²¹F in the d5/2–s1/2–d3/2 shell model with a quadrupole force

²¹F is modelled as one proton and four neutrons outside an inert ¹⁶O core, in the finite basis of the orbits 0d5/2, 1s1/2 and 0d3/2 at ε = 0, 0.9 and 5.1 MeV. They interact only through the force −0.2 MeV·(r₁r₂/b²)² P₂(cos θ₁₂) between distinct nucleons, for oscillator orbitals of length b. Bound the ground-state energy E, the lowest of 822 levels.

Bounds are rounded outwards (lower ones down, upper ones up). Gaps come from the printed numbers, and each set of other percentages is rounded to sum to 100%, counting any unlisted rest.

Diagonal elements of the interaction V, in MeV:
d5/2–d5/2, J = 0…5: −0.56, −0.37, −0.06, 0.23, 0.28, −0.20
d5/2–s1/2, J = 2, 3: 0.08, −0.40 (T = 0) and −0.08, 0.40 (T = 1)
d5/2–d3/2, J = 1…4: −0.43, 0.15, 0.22, −0.20 (T = 0) and −0.35, −0.04, 0.40, −0.08 (T = 1)
s1/2–s1/2, J = 0, 1: 0, 0
s1/2–d3/2, J = 1, 2: −0.40, −0.08 (T = 0) and 0.40, 0.08 (T = 1)
d3/2–d3/2, J = 0…3: −0.49, −0.10, 0.29, −0.10
Between J = 0 pairs in d5/2, s1/2, d3/2, V ≈ [−0.56, −0.69, −0.17; −0.69, 0, −0.57; −0.17, −0.57, −0.49].

Average over all determinants of protons (d5/2)¹, neutrons (d5/2)⁴. Pair counts times means of the unrounded V, isospin 0 then 1, are (7/3)·(−0.080) + (23/3)·0.112 for d5/2–d5/2. With Σε = 0, this centroid gives E ≤ 0.68.

H is the sum over 10 pairs of V + (ε₁ + ε₂)/4, whose lowest eigenvalues, with their (J, T), are at least −0.970 (0, 1), −0.798 (1, 0), −0.679 (3, 0) and −0.510 (2, 1). So E ≥ 10·(−0.970) ≥ −9.70. By Sasaki's bound one pair state holds at most (5 − 1)/2 = 2 pairs, so filling the multiplets gives E ≥ 6·(−0.970) + 4·(−0.798) ≥ −9.02.

Minimizing ⟨H⟩ over two-body density matrices that obey necessary conditions gives a lower bound. Coupled to good angular momentum, the matrix has 63 entries, with ⟨T²⟩ ≥ 15/4. D, Q and G require ⟨O†O⟩ ≥ 0 for O = aa, a†a† and a†a, and T1 and T2 require ⟨O†O + OO†⟩ ≥ 0 for a†a†a† and a†a†a, in blocks labelled by the rank and isospin of O. Where a row's optimum clearly violates a block not yet imposed, one is named. The last row gives up isospin averaging, to fix exactly Z = 1 valence proton.
conditions | blocks, largest size | E ≥ | gap | violated eigenvalue | time
D | 10, 5 | −9.70 | 374% | G(1, 0): −0.94 | 30 ms
DQ | 20, 5 | −9.70 | 374% | G(1, 0): −0.94 | 40 ms
DG | 22, 8 | −2.97 | 67% | T2(3/2, 1/2): −0.077 | 60 ms
DQG | 32, 8 | −2.97 | 67% | T2(3/2, 1/2): −0.077 | 70 ms
+T1 | 45, 22 | −2.97 | 67% | T2(3/2, 1/2): −0.077 | 0.2 s
+T2 | 60, 66 | −2.56 | 48% | – | 0.8 s
+sharp Z | 64, 130 | −1.68 | 7.8% | – | 23 s
From above, Hartree–Fock (70 ms) gives −0.78 and diagonalization (822 states, 30 ms) gives −1.51. So −1.68 ≤ E ≤ −1.51 MeV, with the lower bound from the +sharp Z row, whose own certificate isn't printed. Gaps to that upper bound are shares of 2.19 MeV, the trial state's gain below the centroid.

In the trial state, the DQG certificate's squares make up its gap of 1.46 MeV (D 52%, G 48%). Of its 12 G blocks, these matter most. Listed, from unrounded values, are the lowest eigenvalue at the DQ optimum, the MeV lost if the block is dropped, its squares' value in the trial state, and the main transitions in its leading square.
block | eigenvalue | loss | value | transitions
(1, 0) | −0.94 | 2.3 | 0.13 | 41% d3/2→d3/2, 25% d3/2→d5/2, 19% d5/2→d5/2
(3, 0) | −0.94 | 0.52 | 0.45 | 42% d3/2→d5/2, 27% s1/2→d5/2, 15% d5/2→d5/2
(2, 0) | −0.90 | 0.028 | 0.04 | 88% d3/2→d5/2, 8% d3/2→s1/2
(1, 1) | −0.10 | 0.0092 | 0.09 | 87% d3/2→d5/2, 8% s1/2→s1/2

The orbits' occupations (uncertified), and the number of pairs in the fullest J = 0 isotriplet, with I the total spin:
optimum | d5/2 | s1/2 | d3/2 | pairs | ⟨I²⟩
DQ | 3.76 | 1.14 | 0.10 | 10.00 | −102.4
DQG | 4.20 | 0.70 | 0.09 | 1.32 | 0.4
+T1 | 4.20 | 0.70 | 0.09 | 1.32 | 0.4
+T2 | 4.29 | 0.64 | 0.07 | 1.24 | 0.2
Hartree–Fock | 4.48 | 0.47 | 0.05 | 0.70 | 14.2
diagonalization | 4.30 | 0.63 | 0.08 | 0.69 | 0.8
The +T2 optimum is still no state, as an odd number of nucleons has ⟨I²⟩ ≥ 3/4.

The lowest level of each of these spins, with the same H, has these two lower bounds and upper bound:
I | DQG | +T2, proton number fixed exactly | E ≤
1/2 | −2.97 | −1.62 | −1.51
3/2 | −2.87 | −1.67 | −0.75
5/2 | −2.66 | −1.55 | −1.41
7/2 | −2.35 | −1.27 | −0.04
9/2 | −1.93 | −0.83 | −0.67
11/2 | −1.40 | −0.23 | 0.33
13/2 | −0.73 | 0.62 | 0.72
These figures can't order I = 3/2 or 5/2 against I = 1/2. Above the I = 1/2 level, I = 9/2 lies at 0.68 to 0.95, I = 7/2 lies at 0.24 to 1.58 and I = 11/2 lies at 1.28 to 1.95 MeV, and I = 13/2 lies above it too.